Ising model on the pyrochlore lattice, with J₁, J₃′, J₄ and h

The infinite pyrochlore lattice has sites (0,0,0), (1,1,0), (1,0,1), (0,1,1), repeated with periods (2,2,0), (2,0,2) and (0,2,2), with metric R² = x² + y² + z². Each site has a spin σ = ±1, and H = Σ J σᵢσⱼ − Σ h σᵢ, counting each pair once, with couplings labelled by symmetry class.

class | R² | example | pairs per site
1 | 2 | (0,0,0) to (1,1,0) | 3
3′ | 8 | (0,0,0) to (2,2,0), a site at its midpoint | 3
4 | 10 | (0,0,0) to (−3,1,0) | 6

Bound the ground-state energy per site, E₀, for (J₁, J₃′, J₄, h) = (3, 1, 1, 17), (−3, −1, 1, 2), (3, −1, 1, 17) and (8, 1, −1, 32).

With spatial averages M = ⟨σ⟩ and C = ⟨σᵢσⱼ⟩, the energy per site is E = 3J₁C₁ + 3J₃′C₃′ + 6J₄C₄ − hM. An inequality that holds in every state of a small cluster can be averaged over all the cluster's symmetry images. That makes it a linear constraint on these moments in any configuration, periodic or not. Below, a, b, c, … are the values on a cluster's sites, in order, and brackets give the classes of their pairs. Each step adds a constraint that the last optimum violates, and minimizes E again. The steps were picked from a wider search, with the final certificate known.

For (3, 1, 1, 17), E = −17M + 9C₁ + 3C₃′ + 6C₄. Term by term, E ≥ −35 at the moments (M, C₁, C₃′, C₄) = (1, −1, −1, −1).
On the pair a (0,0,0), b (1,1,0) [in class 1], L₁ = ⟨(1−a)(1−b)⟩ = 1 − 2M + C₁ ≥ 0. It was −2 at the last optimum; now linear programming gives E ≥ −18 at (0, −1, −1, −1).
On the triangle a (0,0,0), b (−3,1,0), c (0,1,1) [ac in class 1; ab, bc in 4], ⟨(a+b+c)²⟩ = 3 + 2C₁ + 4C₄ ≥ 1, as the sum is odd, so L₂ = 1 + C₁ + 2C₄ ≥ 0. It was −2; now E ≥ −17 at (1, 1, −1, −1).
On (0,0,0), (2,2,0) [in class 3′], L₃ = ⟨(1−a)(1−b)⟩ = 1 − 2M + C₃′ ≥ 0. It was −2; now E ≥ −12 at (0, −1, −1, 0).
On (0,0,0), (1,1,0), (1,0,1) [all pairs in class 1], (a+b+c)² ≥ 1 gives L₄ = 1 + 3C₁ ≥ 0. It was −2; now E ≥ −35/3 at (1/3, −1/3, −1/3, −1/3).
On the tetrahedron a (0,0,0), b (−3,1,0), c (−3,0,1), d (0,1,1) [ad, bc in 1; ab, ac, bd, cd in 4], ⟨(a+b+c+d−1)²⟩ = 5 − 8M + 4C₁ + 8C₄ ≥ 1, so L₅ = 1 − 2M + C₁ + 2C₄ ≥ 0. It was −2/3; now E ≥ −29/3 at (1/3, −1/3, −1/3, 0).
On the regular tetrahedron a (0,0,0), b (1,1,0), c (1,0,1), d (0,1,1) [all pairs in class 1], ⟨(a+b+c+d−1)²⟩ = 5 − 8M + 12C₁ ≥ 1, so L₆ = 1 − 2M + 3C₁ ≥ 0. It was −2/3; now E ≥ −17/2 at (1/2, 0, 0, 0).
The certificate is E + 17/2 = (3/4)L₁ + 3L₃ + 3L₅ + (7/4)L₆, in which no term is negative. From above, a search of periodic cells suggests σ = −1 only at (0,0,0), (3,2,1), (1,3,2), (2,1,3), with periods (4,0,0), (0,4,0), (0,0,4) (16-site cell). Per cell 24 of 48, 24 of 48 and 48 of 96 pairs are antiparallel, which matches the optimum, so E₀ = −17/2.
Relative to the ordering energy (a uniformly random configuration’s energy minus this one’s), 17/2, the gap went 312%, 112%, 100%, 41%, 37%, 14%, 0, and dropping one constraint reopens it to 5.9% (L₁), 35% (L₃), 35% (L₅) or 14% (L₆). For general couplings the multipliers are (3h − 6J₁ − 18J₃′ − 12J₄)/4 on L₁, 3J₃′ on L₃, 3J₄ on L₅ and (6J₁ + 6J₃′ − h)/4 on L₆. Varying h alone, the proof holds for 16 ≤ h ≤ 24.

For (−3, −1, 1, 2), E = −2M − 9C₁ − 3C₃′ + 6C₄. With L₁ to L₆, E ≥ −18 at (0, 1, 1, −1).
On the tetrahedron a (2,−1,1), b (1,0,1), c (0,0,0), d (−1,−1,0) [ab, bc, cd in 1; da in 4], one of a = b, b = c, c = d, d ≠ a must fail. Their failure rates obey 3(1 − C₁)/2 + (1 + C₄)/2 ≥ 1, or L₇ = 2 − 3C₁ + C₄ ≥ 0. It was −2; now E ≥ −78/7 at (0, 3/7, 1, −5/7).
On the tetrahedron a (1,1,0), b (0,0,0), c (2,0,2), d (2,−2,0) [ab in 1; bc, cd in 3′; da in 4], one of a = b, b = c, c = d, d ≠ a must fail. Their failure rates obey (1 − C₁)/2 + 2(1 − C₃′)/2 + (1 + C₄)/2 ≥ 1, or L₈ = 2 − C₁ − 2C₃′ + C₄ ≥ 0. It was −8/7; now E ≥ −29/3 at (5/6, 2/3, 2/3, 0).
On (0,0,0), (−3,1,0) [in class 4], L₉ = ⟨(1−a)(1−b)⟩ = 1 − 2M + C₄ ≥ 0. It was −2/3; now E ≥ −19/2 at (1/4, 1/2, 1/2, −1/2).
The certificate is E + 19/2 = (3/4)L₅ + (11/4)L₇ + (3/2)L₈ + (1/4)L₉. Take σ = −1 only where x + y − z ≡ 0 mod 8 (8-site cell). Per cell 6 of 24, 6 of 24 and 36 of 48 pairs are antiparallel, which matches the optimum, so E₀ = −19/2.
Relative to the ordering energy, 19/2, the gap went 89%, 17%, 1.8%, 0, and dropping one constraint reopens it to 2.3% (L₅), 58% (L₇), 17% (L₈) or 1.8% (L₉). The simpler choice of σ = +1 everywhere has moments (1, 1, 1, 1), so the certificate's nonzero term is L₅ = 2, and it lies (3/4)·2 = 3/2 above the lower bound.

For (3, −1, 1, 17), E = −17M + 9C₁ − 3C₃′ + 6C₄. With L₁ to L₉, E ≥ −23/2 at (1/2, 0, 1, 0).
The certificate is E + 23/2 = (21/4)L₁ + 3L₅ + (1/4)L₆ + 3(1 − C₃′). Take σ = −1 only where x − y − z ≡ 2 mod 4 (4-site cell). Per cell 6 of 12, 0 of 12 and 12 of 24 pairs are antiparallel, which matches the optimum, so E₀ = −23/2.
Relative to the ordering energy, 23/2, dropping one constraint reopens the gap to 1.4% (L₆). Dropping just L₁ or L₅ costs nothing. As C₁ = −(1/2)L₁ + (1/2)L₆, any configuration within ε of E₀ has −(2/21)ε ≤ C₁ ≤ 2ε.

For (8, 1, −1, 32), E = −32M + 24C₁ + 3C₃′ − 6C₄. With L₁ to L₉, E ≥ −22 at (1/2, 0, 0, 1).
On (3,−1,0), (0,0,0), (2,2,0) [bc in 3′; ab, ac in 4], (b+c−a)² ≥ 1 gives L₁₀ = 1 + C₃′ − 2C₄ ≥ 0. It was −1; now E ≥ −19 at (1/2, 0, 0, 1/2).
On a (2,0,−2), b (3,1,−2), c (3,0,−1), d (2,1,−1), e (3,−1,0), f (0,0,0), g (4,0,0), k (1,1,0), l (2,2,0), m (3,3,0), o (2,−1,1), p (1,0,1), r (0,1,1), s (4,1,1), t (3,2,1), u (2,3,1), v (2,0,2), w (3,1,2), add these lines, whose means follow the arrows:
  −2(e + g + o + s + v + w) − 4(a + b + d + f + k + l + m + r + u) → −48M
  2(ab + ad + bd + cd + fk + fr + kp + kr + lm + lt + lu + mu) + ac + bc + ce + cg + eg + eo + fp + gs + mt + op + ov + pr + pv + st + sw + tu + tw + vw → 42C₁
  ag + al + be + bk + dr + du + fl + fv + km + mw + or + su → 12C₃′
  −(ao + ap + bs + bt + cf + cm + cv + cw + dv + dw + ef + el + et + gk + gm + gp + ks + lo + ot + ps + pu + rt + rw + uv) → −24C₄
  de + dg + ko + kv + ls + lw − (ck + cl + dp + dt + kt + lp) → 0, in a further class 2, with R² = 6
  af + bm + ru − (cp + ct + pt) → 0, in a further class 3, with R² = 8
Over 2¹⁸ states the least sum is −30, so L₁₁ = 5 − 8M + 7C₁ + 2C₃′ − 4C₄ ≥ 0. It was −1; now E ≥ −35/2 at (1/2, 0, 0, 1/4).
The certificate is E + 35/2 = (33/4)L₁ + (7/4)L₆ + (3/2)L₁₁. Take σ = −1 only at (0,0,0), (5,1,0), (3,2,1), (3,0,3), (0,3,3), (1,1,4), with periods (4,2,−2), (4,−2,2), (2,4,2) (24-site cell). Per cell 36 of 72, 28 of 72 and 48 of 144 pairs are antiparallel, and the moments are (1/2, 0, 2/9, 1/3), so −35/2 ≤ E₀ ≤ −52/3. The gap, (3/2)·(1/9) = 1/6, comes from L₁₁ = 1/9. The search did not close it.
Relative to the ordering energy, 52/3, the gap went 27%, 9.6%, 0.96%, and dropping one constraint widens it to 18% (L₁), 7.7% (L₆) or 9.6% (L₁₁). The simpler choice of σ = −1 only at (0,0,0), (5,0,1), (1,3,2), (2,1,3), with periods (0,4,0), (4,2,2), (−2,2,4) (20-site cell) has moments (3/5, 1/5, 1/5, 2/5), so the certificate's nonzero terms are L₆ = 2/5 and L₁₁ = 2/5, and it lies (7/4)·(2/5) + (3/2)·(2/5) = 13/10 above the lower bound.

The searches whose results were kept took 2 s.